Josephson array at offset charge 2/5 on the body-centred cubic lattice: moment bootstrap

On the infinite body-centred cubic lattice, each site has a phase θ and an integer charge n = −i∂/∂θ. A site has 8 neighbours. With ν = n − 2/5 and θ_ij = θ_i − θ_j,
H = ½ Σ ν_i² − 0.02 Σ_⟨ij⟩ cos θ_ij.
Bound the ground-state energy per site, e.

Bounds and proved ranges are rounded outwards (lower ends down, upper ends up). Gaps come from the rounded bounds.

A first lower bound is an uncertainty relation. Let C + iS = 0.02 Σ_j exp i(θ − θ_j) around a site, so that C² + S² ≤ 0.0256. For A = ν − i(0.9)S, A†A ≥ 0 reads ν² ≥ 0.9C − 0.81S². A site's energy is at least ½ν² − ½C ≥ 0.405C² − 0.05C − 0.010368, so e ≥ −0.012. Using instead ν² ≥ 0.16 and C ≤ 0.16 gives 0.

Trial states give the upper bounds 0.08 from mean-field theory, which has n = 0; 0.079800 from a product of clusters of 4 sites. A pair gas starts from n = 0 everywhere, with energy 0.08. Exciting a bond to the normalized first-order correction to its two sites costs Δ = 1, with matrix element τ = 0.01√2. Let ψ be the square root of a distribution that excites disjoint bonds with weight y² each, y = 0.014. As ψ ≥ 0 and no off-diagonal element of H is positive, other hops can be dropped, and a bond that is excited with probability w adds at most w(Δ − 2τ/y). The monomer–dimer recursion gives w ≥ 0.0001954. With 4 bonds per site that adds at most −0.000797, so e ≤ 0.079203.

The bootstrap works with the moments of a large periodic lattice's ground state, which stays a ground state when averaged over the space group, complex conjugation and the global phase. Let 1 be a neighbour of site 0, with a prime for another such neighbour, and average over the choices. Products are Weyl-ordered. Then
e = ½⟨ν²⟩ − 0.08⟨cos(θ₀ − θ₁)⟩.
Minimizing this under constraints that the ground state obeys gives a lower bound. For any operators O, the matrix ⟨O†O′⟩ is positive (positivity), and ⟨[H, O]⟩ = 0 (stationarity). As no O can lower the energy, the matrix G(O, O′) = ½⟨O†[H, O′] + O′†[H, O]⟩ is positive too (stability). For example,
⟨[H, ν₀ exp i(θ₀ − θ₁)]⟩ = −0.01 − 0.07⟨cos(θ₁ − θ₁′)⟩ − ⟨ν₀ν₁ cos(θ₀ − θ₁)⟩ + ⟨ν₀² cos(θ₀ − θ₁)⟩ + 0.01⟨cos(2θ₀ − 2θ₁)⟩ + 0.07⟨cos(2θ₀ − θ₁ − θ₁′)⟩ = 0
G(exp(iθ), exp(iθ)) = 1/2 + ⟨ν⟩
G(exp(−iθ), exp(−iθ)) = 1/2 − ⟨ν⟩
G(exp i(θ₀ − θ₁), exp i(θ₀ − θ₁)) = 1

The first rung is positivity for the operators 1, ν₀, and ν_j and exp ±iθ_0j for the 8 neighbours j of site 0. Later rungs add stationarity and stability, which grow with the moments in use, and these groups of operators (not counting any that the first rung has):
phases (9 operators): exp iθ within one step
two-step (108 operators): exp iθ_ik for two-step paths ijk that contain site 0
doubles (16 operators): exp 2iθ_ij on bonds at site 0
kicks (100 operators): exp iθ_i times 1, ν_i, ν_j or exp iθ_ij, and adjoints, on the same bonds
currents (32 operators): ν_i exp ±iθ_ij there
integers: ⟨O†N(N − 1)O′⟩ is positive for phase factors O, as N = n₀ or n₀ + n_j is a whole number
Each dual certificate is checked in interval arithmetic. Its residual is controlled by a priori bounds from ⟨ν²⟩ ≤ 0.33, which holds because e is at most the energy of n = 0.

Each row keeps the earlier constraints. Where there was a choice, the first column shows the gap that each candidate would leave, and the best was taken. Gaps to 0.079203 are relative to the best trial state's gain over the state n = 0, which is 0.08 − 0.079203 = 0.000797.
gap if added | added | moments | largest matrix | e ≥ | gap | seconds (other candidates excluded)
– | first rung | 18 | 26 | −0.006987 | 10814% | 0.02
phases 10814%, two-step 10210%, doubles 10408%, kicks 10068%, currents 10068%, integers 1679%, stationarity 10814%, stability 10814% | integers | 104 | 26 | 0.065822 | 1679% | 0.06
phases 1606%, two-step 708%, doubles 1546%, kicks 179%, currents 120%, stationarity 1598%, stability 1679% | currents | 113 | 58 | 0.078249 | 120% | 0.07
phases 93%, two-step 57%, doubles 116%, kicks 93%, stationarity 67%, stability 120% | two-step | 727 | 166 | 0.078746 | 57% | 2
phases 57%, doubles 57%, kicks 57%, stationarity 35%, stability 57% | stationarity | 727 | 166 | 0.078925 | 35% | 3
phases 35%, doubles 30%, kicks 32%, stability 35% | doubles | 767 | 182 | 0.078967 | 30% | 4
phases 30%, kicks 30%, stability 30% | phases | 767 | 182 | 0.078967 | 30% | 4
kicks 30%, stability 30% | kicks | 767 | 182 | 0.078967 | 30% | 4
– | stability | 819 | 182 | 0.078967 | 30% | 5
The last rung has 26 stationarity equations. Its gap is 10047% without integers, 55% without stationarity, 42% without currents, 39% without two-step, 32% without doubles and still 30% without any one of kicks, stability or phases.

Some optimal moments of the first and last rungs follow. They are uncertified, and quantities at an optimum use their unrounded values. Extremizing a moment on the last rung, with the energy held below the best trial state's, proves a range for it. A dash marks a first-rung moment that isn't in e, or a range that wasn't calculated.
moment | first rung | last rung | proved range
⟨ν⟩ | – | −0.391 | −0.401 to −0.357
⟨ν²⟩ | 0.0132 | 0.1639 | 0.1613 to 0.1708
⟨cos(θ₀ − θ₁)⟩ | 0.170 | 0.038 | 0.018 to 0.078
⟨ν₀ν₁⟩ | – | 0.154 | –
⟨cos(2θ₀ − 2θ₁)⟩ | – | 0.0003 | –
The bounds leave open whether the mean charge ⟨n⟩ = ⟨ν⟩ + 2/5 is exactly 0. In all, 0.078967 ≤ e ≤ 0.079203. Fitted to the last rung's moments, the operator A ≈ ν₀ + 0.39 − 0.028i Σ_j sin θ_0j − 0.0006i Σ_j sin 2θ_0j has ⟨A†A⟩ = 0.0067 before rounding, against 0.16 for its first term alone, so its square is a nearly tight constraint.

With integers, currents, two-step, stationarity and doubles added, at other Josephson couplings:
factor | e ≥ | trial state's e | ⟨ν⟩
1/4 | 0.0799491 | 0.0799501 | −0.40001 to −0.39998
1/2 | 0.0797905 | 0.0798002 | −0.40002 to −0.39965
2 | 0.0603 | 0.0689 | −0.36 to 0.05
4 | −0.006 | 0.015 | −0.28 to 0.19